The spin of five strongly repelling electrons on a six-site cluster with nine bonds

The six sites have one orbital each, and the nine bonds are 1–2–3–4–5–6, 1–4, 1–6, 2–4 and 2–5. The Hamiltonian is H = −t Σ hᵢⱼ + U Σ nᵢ↑nᵢ↓, where hᵢⱼ = Σσ (c†ᵢσ cⱼσ + h.c.) hops along a bond. Here t = 1, so energies are in units of t.

This finite Hubbard model holds five electrons, and E(S) is its lowest energy with total spin S. Which spin does the ground state have at large U, and from which U on can that be proved?

Each U that suffices for the proof is rounded up, as are bounds marked ≤. Ratios come from the printed numbers.

The one-electron levels are −3.18876, −0.83465, 0, 0.62720, 1 and 2.39621. The fully polarized state fills the lowest five, for an energy of −2.3962 at any U. There is one hole, and the product of the matrix elements −t is negative around the loop through sites 1, 2 and 4, so Nagaoka's sign condition fails. Let T be the hopping, P project on states with no doubly occupied site, and Q = 1 − P. At U = ∞ only PTP is left.

S | multiplets in P | in Q | lowest of T | lowest of PTP
1/2 | 30 | 180 | −8.0468 | −2.69503
3/2 | 24 | 60 | −6.5850 | −2.78196
5/2 | 6 | 0 | −2.3962 | −2.39621

The quartet wins at U = ∞, and since that state feels no repulsion, its energy E* ≈ −2.78196 is an upper bound at every U. For another spin, let γ be the height of PTP above E*, and κ the depth of T below E*, so that Q(H − E*)Q ≥ U − κ. With B = QTP, the Schur complement shows that this spin lies above E* once U > κ + ‖B(PTP − E*)⁻¹B†‖, and more crudely once U > κ + ‖B‖²/γ. For S = 1/2 the crude value is about 5.2648 + 19.54/0.08693. Keeping all of QHQ gives the exact U at which the spin passes E*. Each value is rounded up and verified (0.02 s in all), and covers every larger U. S = 5/2 has no states in Q, and stays above E*.

S | κ | γ | ‖B‖² | U that suffices: crude | with the resolvent | with all of QHQ
1/2 | 5.2648 | 0.08693 | 19.54 | 231 | 179 | 173

So the ground state is a quartet for every U ≥ 173. The crude test asks for 1.34 times that, and the resolvent for 1.03 times. The quartet's own energy is lower at finite U, and an upper bound found at one U holds for all smaller U. Using it in place of E* extends the proof a step at a time.

from U | E(3/2) ≤ | first other spin to reach it | proved down to U
173 | −2.8592 | 1/2 | 92.1
92.1 | −2.9264 | 1/2 | 65.8
65.8 | −2.9832 | 1/2 | 53.1
53.1 | −3.0303 | 1/2 | 45.8
45.8 | −3.0688 | 1/2 | 41.2
41.2 | −3.0999 | 1/2 | 38.1
38.1 | −3.1249 | 1/2 | 35.9
35.9 | −3.1452 | 1/2 | 34.3

Together these prove S = 3/2 for all U ≥ 34.3, where we stop. Uncertified values of E(S) − E*, for the spins that depend on U, are:

U | S = 1/2 | S = 3/2
5 | −2.346 | −1.894
10 | −1.369 | −1.158
20 | −0.684 | −0.632
50 | −0.219 | −0.263
100 | −0.064 | −0.133
200 | 0.012 | −0.067
500 | 0.057 | −0.027

Other electron numbers N < 6 go the same way.

N | E* | other S | κ | γ | ‖B‖² | U with the resolvent | with all of QHQ
2 | −4.9664 (S = 0) | 1 | −0.9430 | 0.9430 | 0.00 | 0 | 0
3 | −5.0782 (S = 1/2) | 3/2 | −1.0548 | 1.0548 | 0.00 | 0 | 0
4 | −4.2746 (S = 1) | 0 | 3.7722 | 0.0229 | 17.87 | 580 | 574
4 | the same | 2 | −0.8784 | 0.8784 | 0.00 | 0 | 0